The spin of seven strongly repelling electrons on an eight-dot piece of the triangular lattice

The dots, with one orbital each, lie on a triangular grid:

 1   2   3
   4   5   6
         7   8

The 13 nearest-neighbour bonds are 1–2–3, 4–5–6–7–8, 1–4, 2–4, 2–5, 3–5, 3–6, 5–7 and 6–8. The Hamiltonian is H = −t Σ hᵢⱼ + U Σ nᵢ↑nᵢ↓, where hᵢⱼ = Σσ (c†ᵢσ cⱼσ + h.c.) hops along a bond. Here t = −1, so energies are in units of |t|.

This finite Hubbard model holds seven electrons, and E(S) is its lowest energy with total spin S. Which spin does the ground state have at large U, and from which U on can that be proved?

Each U that suffices for the proof is rounded up (after a tiny safety margin that can shift even round values), as are bounds marked ≤, and any U up to which a trial state wins is rounded down. Ratios and percentages come from the printed numbers.

The one-electron levels are −2, −1.79360, −1 (twice), −0.28408, 0.55754, 2 and 3.52015. The fully polarized state fills the lowest seven, for an energy of −3.5201 at any U. There is one hole, and the product of the matrix elements −t is positive around every loop, so Nagaoka's theorem puts that state among the lowest at U = ∞. Let T be the hopping, P project on states with no doubly occupied dot, and Q = 1 − P. At U = ∞ only PTP is left.

S | multiplets in P | in Q | lowest of T | lowest of PTP
1/2 | 112 | 2240 | −10.5872 | −3.39262
3/2 | 112 | 1232 | −9.8713 | −3.44659
5/2 | 48 | 168 | −7.5201 | −3.48783
7/2 | 8 | 0 | −3.5201 | −3.52015

The octet wins at U = ∞, and since that state feels no repulsion, its energy E* ≈ −3.52015 is an upper bound at every U. For another spin, let γ be the height of PTP above E*, and κ the depth of T below E*, so that Q(H − E*)Q ≥ U − κ. With B = QTP, the Schur complement shows that this spin lies above E* once U > κ + ‖B(PTP − E*)⁻¹B†‖, and more crudely once U > κ + ‖B‖²/γ. For S = 5/2 the crude value is about 4.0000 + 15.55/0.03232. Keeping all of QHQ gives the exact U at which the spin passes E*. Each value is rounded up and verified (9.4 s in all), and covers every larger U.

S | κ | γ | ‖B‖² | U that suffices: crude | with the resolvent | with all of QHQ
1/2 | 7.0671 | 0.12753 | 26.62 | 216 | 66.1 | 58.2
3/2 | 6.3512 | 0.07356 | 23.65 | 328 | 69.2 | 62
5/2 | 4.0000 | 0.03232 | 15.55 | 486 | 69.4 | 64.7

So the ground state is an octet for every U ≥ 64.7. The crude test asks for 7.5 times that, and the resolvent for 1.07 times. Trial states show where full polarization fails. Moving the top electron to the lowest orbital with its spin reversed gains 4.0000, and costs U times the double occupancy Σ⟨nᵢ↑⟩⟨nᵢ↓⟩ = 2×0.792×0.100 + 2×0.675×0.100 + 2×0.733×0.100 + 0.738×0.400 ≈ 0.735. A Gutzwiller factor g on the doubly occupied amplitudes trades one for the other.

g | ⟨T⟩ − E* ≤ | double occupancy ≤ | beats E* for U <
1 | −3.9999 | 0.73528 | 5.43
0.7 | −3.8219 | 0.57646 | 6.62
0.5 | −3.3108 | 0.40982 | 8.07
0.3 | −2.1689 | 0.19999 | 10.84
0.2 | −1.3094 | 0.10000 | 13.09
0.1 | −0.3187 | 0.02703 | 11.79
0.05 | 0.1866 | 0.00690 | never

The best state with one reversed spin beats E* up to U = 64.6. The threshold for full polarization therefore lies between 64.6 and 64.7. The table's best Gutzwiller state gets to 20% of the latter. Uncertified values of E(S) − E*, for the spins that depend on U, are:

U | S = 1/2 | S = 3/2 | S = 5/2
2 | −4.622 | −4.149 | −2.702
5 | −2.577 | −2.191 | −1.486
10 | −1.244 | −1.001 | −0.691
20 | −0.443 | −0.391 | −0.261
50 | −0.027 | −0.028 | −0.021
100 | 0.057 | 0.029 | 0.012
200 | 0.093 | 0.052 | 0.022

Other electron numbers N < 8 go the same way.

N | E* | other S | κ | γ | ‖B‖² | U with the resolvent | with all of QHQ
2 | −3.7936 (S = 1) | 0 | 0.2064 | 0.2364 | 14.95 | 5.58 | 1.58
3 | −4.8333 (S = 1/2) | 3/2 | −0.0397 | 0.0397 | 0.00 | 0 | 0
4 | −5.7936 (S = 2) | 0 | 1.7936 | 0.0719 | 24.10 | 48.3 | 43.5
4 | the same | 1 | 1.0000 | 0.0462 | 16.77 | 43.2 | 39.1
5 | −6.0777 (S = 5/2) | 1/2 | 2.5095 | 0.1102 | 25.16 | 31.6 | 26.6
5 | the same | 3/2 | 1.7159 | 0.0552 | 16.86 | 29.4 | 25.1
6 | −5.5201 (S = 3) | 0 | 4.0671 | 0.3098 | 27.59 | 28.4 | 22.6
6 | the same | 1 | 4.0671 | 0.1587 | 25.06 | 32.9 | 27.1
6 | the same | 2 | 2.5576 | 0.0747 | 16.62 | 38.4 | 34.1